Is there a gap in a qubit chain with the moves 001 ↔ 100 and 101 ↔ 110?

Each site of an infinite chain has the states |0⟩, |1⟩, and H = Σhᵢ, where hᵢ acts on 3 consecutive sites as P₁ + P₂ + 2P₃, with orthogonal projectors on
P₁: 3|001⟩ + |100⟩
P₂: 3|101⟩ − 2|110⟩
P₃: the span of |011⟩, |111⟩
Bound Δ, the infimum of the positive spectrum over all finite defects and domain walls between zero-energy states.

All bounds are rounded outwards (lower ones down, upper ones up). The percentage width comes from the printed bounds, as does the percentage after “at least”, which is rounded down.

The moves conserve the count N(1). Up to period 3, the repeating pattern on which no term acts is 0.

Upper bounds. H maps a finite defect in such patterns only to other shapes and positions of it, and any positive level among these is at least Δ (z is the Bloch phase per step, tried at ±1). A search of hundreds of defects for low levels gave this example:
- …000 1 000… only hops, in steps of 2. On it 10H = 10 + 3z + 3z⁻¹. At z = −1 this is 2/5.

On 4 sites, h₁+h₂ splits the strings on which it acts into connected classes:
0001 0100 (and 1 more with this spectrum): [[9,3], [3,1]]/10, eigenvalues 0, 1
0011 1001 1010 1100: [[377,39,0,0], [39,130,0,39], [0,0,90,−60], [0,39,−60,53]]/130, characteristic polynomial 1300x⁴ − 6500x³ + 9203x² − 3949x + 18, eigenvalues 0.00461, 0.853, 1.19, 2.95
0101 0110: [[9,−6], [−6,30]]/13, characteristic polynomial 13x² − 39x + 18, eigenvalues (39 − 3√65)/26, (39 + 3√65)/26
0111 (and 1 more with this spectrum): 4
1011 1101 1110: [[35,−6,0], [−6,13,−6], [0,−6,30]]/13, characteristic polynomial 169x³ − 1014x² + 1823x − 870, eigenvalues 0.753, 2.41, 2.84

On 5 sites, h₁+h₂+h₃ has these lowest classes:
00001 00100 10000: [[9,3,0], [3,10,3], [0,3,1]]/10, eigenvalues 0, 7/10, 13/10
00010 01000: [[9,3], [3,1]]/10, eigenvalues 0, 1
00011 01001 01010 01100: [[377,39,0,0], [39,130,0,39], [0,0,90,−60], [0,39,−60,313]]/130, characteristic polynomial 1300x⁴ − 9100x³ + 21143x² − 18275x + 5076, eigenvalues 0.561, 0.918, 2.57, 2.95
00101 00110 10001 10010 10100 11000: [[207,−60,39,0,0,0], [−60,417,0,39,0,0], [39,0,130,0,39,0], [0,39,0,130,0,39], [0,0,39,0,103,−60], [0,0,0,39,−60,53]]/130, characteristic polynomial (10x − 7)(10x − 13)(1300x⁴ − 7800x³ + 13643x² − 7152x + 36), eigenvalues 0.00508, 7/10, 0.986, 13/10, …
00111 10011 10101 10110 11001 11010 11100: [[637,39,0,0,0,0,0], [39,390,0,0,39,0,0], [0,0,180,−60,−60,0,0], [0,0,−60,390,0,−60,0], [0,39,−60,0,170,0,39], [0,0,0,−60,0,130,−60], [0,0,0,0,39,−60,313]]/130, eigenvalues 0.759, 0.787, 1.69, 2.57, …
01011 01101 01110: [[35,−6,0], [−6,39,−6], [0,−6,56]]/13, characteristic polynomial 169x³ − 1690x² + 5437x − 5628, eigenvalues 2.32, 3.21, 4.47

A short certificate, checked exactly, is M = 0.2{h₁,h₂} + 0.8{h₂,h₃} + {h₁,h₃} + ΣᵢΣ_P aᵢ(P) g(P) Pᵢ ≥ 0, where h = Σg(P) P:
projector | g | a₁, a₂, a₃ | g − Σa
P₁ | 1 | 0.22, 0.05, 0.42 | 0.31
P₂ | 1 | 0.22, 0.07, 0.4 | 0.31
P₃ | 2 | 1, 1, −0.31 | 0.31
The anticommutators have total weight 1 at each distance up to 2, as in H², and farther terms commute and have products ≥ 0. So the translates of M add up to at most H² − 0.31H, and Δ ≥ 0.31.

Lower bounds. Let εₘ be the least nonzero level of m consecutive terms with open ends. Terms more than 2 apart commute, so their products are ≥ 0, and ‖h‖ ≤ 2. Squaring the block and adding its translates, as Knabe did, then gives Δ ≥ (mεₘ − 2² × 2)/(m − 2), which no length below makes positive. More flexibly, a semidefinite program makes Σᵢⱼhᵢhⱼ/(m − |i − j|) − γΣhᵢ/m + Y⊗1 − 1⊗Y ≥ 0 on the block, where Y acts on the excited states of m − 1 terms, within each class of strings that they connect. Over all translates Y cancels and only distant products are missing, so H² ≥ γH and Δ ≥ γ.
m | largest matrix | εₘ ≥ | in the class of | unknowns in Y | γ | seconds
3 | 7 | 0.00508 | 00101 | 23 | 0.399999 | 0.03
4 | 13 | 0.00520 | 000011 | – | not run | <0.01
5 | 24 | 0.00520 | 0000101 | – | not run | <0.01
6 | 46 | 0.00520 | 00000011 | – | not run | 0.01
7 | 86 | 0.00520 | 000000101 | – | not run | 0.02
8 | 166 | 0.00520 | 0000000011 | – | not run | 0.05
9 | 314 | 0.00520 | 00000000101 | – | not run | 0.2

What mattered at m = 3. Each version of that inequality is limited by a worst block state (uncertified), whose products at distance 0, 1, … add up to about the best γ, in units of its energy. With Y = 0 it has 55, 40, 5% of its energy on successive terms, whereas Y forces equal shares.
version | % of its energy in the leading parts of h | products by distance | γ
Y = 0 | P₁: 62, P₃: 36, P₂: 2 | 1.358, −1.973, 0.021 | none
full | P₁: 100 | 1.000, ≈0, −0.600 | 0.399999

So 0.399999 ≤ Δ ≤ 2/5, a width of under 0.001% of the upper bound. The level ε₉ ≤ 0.00521, with 53, 39, 7, 1, <1, ≈0, ≈0, ≈0, ≈0% of its energy on successive terms, lies at least 98% below Δ: the ends put it inside the bulk gap.